Stability against breakup of charges (+5, −2, −1, −1, −1) of masses (5, 5, 3, 2, 1)

Five point charges move in continuous three-dimensional space, with H = Σ pᵢ²/2mᵢ + Σᵢ<ⱼ qᵢqⱼ/rᵢⱼ and ħ = 1. Particles 1 to 5 have charges +5, −2, −1, −1, −1 and masses 5, 5, 3, 2, 1. E is the bottom of the spectrum, at zero total momentum. Labels such as 12 name groups of particles. Is there a bound state, and by how much?

All bounds are rounded outwards (lower ones down, upper ones up). Percentages come from the printed numbers and, except the first trial function's, are rounded down.

By the HVZ theorem the continuum starts at the lowest breakup into two fragments. A trial energy proves binding only against lower bounds on those. A fragment with no attraction counts as 0, and a pair with attraction −g/r and ν = 1/mᵢ + 1/mⱼ has −g²/(2ν). Triples are bounded below by a verified local energy (Barta) or by their pairs, and quadruples by a splitting into triples. Upper bounds come from Gaussians or from their own breakups. Rounded outwards:
12: g = 10, ν = 0.4, energy −125
13: g = 5, ν = 8/15, energy [−23.438, −23.437]
14: g = 5, ν = 0.7, energy [−17.858, −17.857]
15: g = 5, ν = 1.2, energy [−10.417, −10.416]
123: [−135.911, −135.665], at least 8.5% below its pair 12
124: [−132.852, −132.620], at least 6.0% below its pair 12
125: [−129.343, −129.110], at least 3.2% below its pair 12
134: [−37.030, −36.954], at least 57% below its pair 13
135: [−30.841, −30.759], at least 31% below its pair 13
145: [−25.352, −25.310], at least 41% below its pair 14
1234: [−140.545, −139.926]
1235: [−138.093, −137.678]
1245: [−135.197, −134.751]
1345: [−41.847, −41.616]

The breakups are:
fragments | their charges | energy
1234 + 5 | +1, −1 | [−140.545, −139.926]
1235 + 4 | +1, −1 | [−138.093, −137.678]
123 + 45 | +2, −2 | [−135.911, −135.665]
1245 + 3 | +1, −1 | [−135.197, −134.751]
124 + 35 | +2, −2 | [−132.852, −132.620]
125 + 34 | +2, −2 | [−129.343, −129.110]
345 + 12 | −3, +3 | −125
1345 + 2 | +2, −2 | [−41.847, −41.616]
134 + 25 | +3, −3 | [−37.030, −36.954]
135 + 24 | +3, −3 | [−30.841, −30.759]
145 + 23 | +3, −3 | [−25.352, −25.310]
245 + 13 | −4, +4 | [−23.438, −23.437]
235 + 14 | −4, +4 | [−17.858, −17.857]
234 + 15 | −4, +4 | [−10.417, −10.416]
2345 + 1 | −5, +5 | 0
The lowest is 1234 + 5. If the lowest breakup has oppositely charged fragments, their 1/r tail binds them. Here every breakup is of that type. So the system is bound whatever a trial function gives.

A first trial function is exp(−Σ aᵢⱼrᵢⱼ²), with a₁₂ = 180, a₁₃ = 8.9, a₁₄ = 3.4, a₁₅ = 0.26 and the rest zero. Its kinetic energy is (3/2)Σaν ≈ (3/2)(180 × 0.4 + 8.9 × 8/15 + 3.4 × 0.7 + 0.26 × 1.2) ≈ 119.2. Each ⟨1/r⟩ is √(8/(πΩ)), where Ω is the pair's resistance in a network of conductances aᵢⱼ: Ω₁₂ = 0.005556, Ω₁₃ = 0.1124, Ω₁₄ = 0.2941, Ω₁₅ = 3.846, Ω₂₃ = 0.1179, Ω₂₄ = 0.2997, Ω₂₅ = 3.852, Ω₃₄ = 0.4065, Ω₃₅ = 3.959, Ω₄₅ = 4.140. The potential energy is −10 × 21.41 − 5 × 4.760 − 5 × 2.943 − 5 × 0.8137 + 2 × 4.647 + 2 × 2.915 + 2 × 0.8131 + 2.503 + 0.8020 + 0.7843 ≈ −235.8. The total, about −116.6, is 17% short of −140.545.

Sums of such Gaussians, with every aᵢⱼ locally optimized as a random search adds terms, under a growing cap on their widths, give in ball arithmetic the upper bounds U. Margins are relative, and rounded down.
Gaussians | U | margin below −140.545 | below −139.926 (no proof) | seconds
1 | −118.4 | −15.8% | −15.4% | 0.03
4 | −137.6 | −2.10% | −1.67% | 0.2
12 | −139.7 | −0.602% | −0.162% | 0.7
35 | −140.341 | −0.146% | 0.296% | 1.5
100 | −140.515 | −0.0214% | 0.420% | 4.0
300 | −140.550 | 0.00355% | 0.445% | 21

U first passes −140.545 with 300 Gaussians. The system is bound, by at least 0.00500. A separate splitting of H into triples gives E ≥ −141.44, so the binding energy is at most 1.52.

In the last trial state (⟨1/r⟩ is rounded so as to raise the energy, and ⟨r⟩ is uncertified):
pairs | qᵢqⱼ | ⟨1/r⟩ | ⟨r⟩ | ⟨r⟩ of the pair alone
12 | −10 | 24.891 | 0.0604 | 0.0600
13 | −5 | 6.6683 | 0.231 | 0.160
14 | −5 | 4.1727 | 0.377 | 0.210
15 | −5 | 1.3132 | 1.22 | 0.360
23 | +2 | 6.2489 | 0.235 | –
24 | +2 | 4.0383 | 0.378 | –
25 | +2 | 1.3063 | 1.23 | –
34 | +1 | 3.0677 | 0.449 | –
35 | +1 | 1.2162 | 1.25 | –
45 | +1 | 1.1136 | 1.30 | –